The quadrupole moment Θ_zz of sextet MnH₂ from density matrices under an energy cap

MnH₂ is linear, in the order H–Mn–H along z. It has Mn–H = 1.70 Å. Ĥ is the Coulomb Hamiltonian of 9 electrons (18 more are frozen) in 8 orbitals: 4σg² 3σu² 1δg² 1πg² 5σg¹ of Hartree–Fock (ROHF) in def2-TZVP, and the virtual combination closest to the MINAO space. Its rounded integrals define a finite-basis problem, not the continuum one. Energies are in mEh, with totals counted from E(ROHF) = −1150.968 Eh. The spin-averaged Fock levels are 4σg −448 (59% on H), 3σu −367 (99% on H), 1δg −156 (100% on Mn), 1πg −145 (100% on Mn), 5σg −136 (99% on Mn) and 6σg 245 (61% on Mn). Percentages are uncertified weights of orbitals on sets of like atoms and, below, of vectors in excitations i → a of the ROHF determinant (only the largest are listed).

ψ is the lowest of 24 ⁶Ag states (in D₂h), and A is the quadrupole moment Θ_zz, ½Σq(3z² − r²) over all charges q, about the centre of nuclear charge (in ea₀²). Operators are projected on these states. Enclose ⟨A⟩ in ψ by semidefinite programs over the 256 elements of the spin-averaged one- and two-electron density matrices, given the electron number N, the spin S and an upper bound U on the energy. Only the mean of S² is imposed, which is weaker than working in the state of largest S_z. Bounds are rounded outwards. Widths are taken from the printed bounds; other table entries, intermediate steps and diagnostics use unrounded values.

The one-electron matrix of A has the rounded eigenvalues −10.5, −9.03, −0.48, −0.24 (×2), 0.47 (×2), 1.93, and the nuclei and frozen electrons add 20.65. Filling the unrounded ones from either end with 7 up spins and 2 down spins gives A₋ = −18.5 ≤ A ≤ A₊ = 16. Shell by shell, ROHF gives 20.654 (nuclei and frozen electrons) − 2×6.657 (4σg) − 2×9.035 (3σu) + 2×0.474 (1δg) − 2×0.241 (1πg) + 0.085 (5σg) ≈ −10.18. Every state has ⟨O†O⟩ ≥ 0 for O ~ aa (D), a†a† (Q) and a†a (G), and ⟨O†O + OO†⟩ ≥ 0 for aaa (T1) and a†aa (T2). For O ~ a†a that keep its spin and spatial symmetry, the eigenstate ψ also obeys 6 Brillouin equations ⟨[Ĥ, O]⟩ = 0 (B) and, being the lowest, stability, ⟨[O†, [Ĥ, O]]⟩ ≥ 0 (St). So ⟨A⟩ lies between the extremes of A over all density matrices that pass these tests and have ⟨Ĥ⟩ ≤ U; no gap is needed. With U = −11.15, from full CI, verified dual solutions give these intervals, whose widths are in units of 0.511, the distance from ROHF's −10.178 to the uncertified true −9.667:
conditions | largest block | seconds | energy ≥ | ⟨A⟩ | width
D and occupations ≤ 2 | 14 | 0.17 | −3341 | [−20.2, 21.0] | 81
DQ | 14 | 0.14 | −644 | [−17.9, 10.0] | 55
DQG | 20 | 0.34 | −14.8 | [−10.9, −8.0] | 5.7
DQG + B | 20 | 0.33 | −14.8 | [−10.0, −8.8] | 2.3
DQG + T1 + T2 | 118 | 5.2 | −11.250 | [−9.89, −9.42] | 0.92
DQG + T1 + T2 + B | 118 | 5.3 | −11.250 | [−9.73, −9.57] | 0.31

B removes 59% of the DQG width. It cannot raise the energy bound, since the relaxed set is closed under orbital rotations. T1 and T2 take the distance from that bound to U from 3.65 to 0.1, for which a square-root law predicts a width of 2.9×√(0.1/3.65) ≈ 0.48; it is 0.47. Keeping occupations between 0 and 2, DQG + B gives [−10.1, −8.6] without D, [−10.1, −6.9] without Q and [−12.5, 8.8] without G.

On states of this N and S, with the squares O†O sorted by O's spin, the DQG certificates read, with rounded multipliers, A + 10.9 ⪰ 0.186(U − Ĥ) + squares, whose mean in ψ includes 41% from singlet Q, 28% from triplet G and 23% from singlet G; and −8.0 − A ⪰ 0.202(U − Ĥ) + squares, whose mean in ψ includes 41% from triplet G, 29% from singlet G and 25% from singlet Q. DQG's extreme one-electron density matrices (uncertified) differ most in:
element | of A | at the minimum | in ψ | at the maximum
4σg–6σg | 5.5 | −0.080 | 0.029 | 0.146
5σg–6σg | 1.27 | 0.010 | 0.022 | 0.059
6σg | −2.48 | 0.026 | 0.026 | 0.057
3σu | −9.03 | 1.988 | 1.989 | 1.968
The minimum has |⟨[Ĥ, O]⟩| = 110 for the rotation of 4σg into 6σg, and a violated doublet T2 condition, led by a†(6σg) a(1δg) a(6σg). The maximum has |⟨[Ĥ, O]⟩| = 110 for the rotation of 4σg into 6σg, and a violated doublet T2 condition, led by a†(6σg) a(1δg) a(6σg).

Looser caps give these intervals, beside the extremes over genuine states under the same cap:
cap U | all ⁶Ag states (uncertified) | DQG | DQG + B | DQG + B + St
none | – | [−18.5, 17.0] | [−12.9, A₊] | [−12.0, 12.3]
0 (ROHF) | [−12.0, −7.1] | [−12.2, −6.5] | [−10.3, −7.9] | [−10.3, −7.9]
−11.1 (CISD) | [−9.84, −9.49] | [−10.9, −8.0] | [−10.0, −8.8] | [−10.0, −8.8]
−11.15 (full CI) | [−9.73, −9.61] | [−10.9, −8.0] | [−10.0, −8.8] | [−10.0, −8.8]

Under the ROHF cap, DQG + B gives a narrower interval than perfect knowledge of which density matrices belong to states would. With no cap, B and St leave 68% of DQG's interval, and B alone 81%. The ROHF value, −10.178, is first excluded by DQG + B, and DQG + T1 + T2 + B proves that correlation in this space raises ⟨A⟩ by 0.44 to 0.61 ea₀². ⟨A⟩ is negative, as DQG is the first to prove.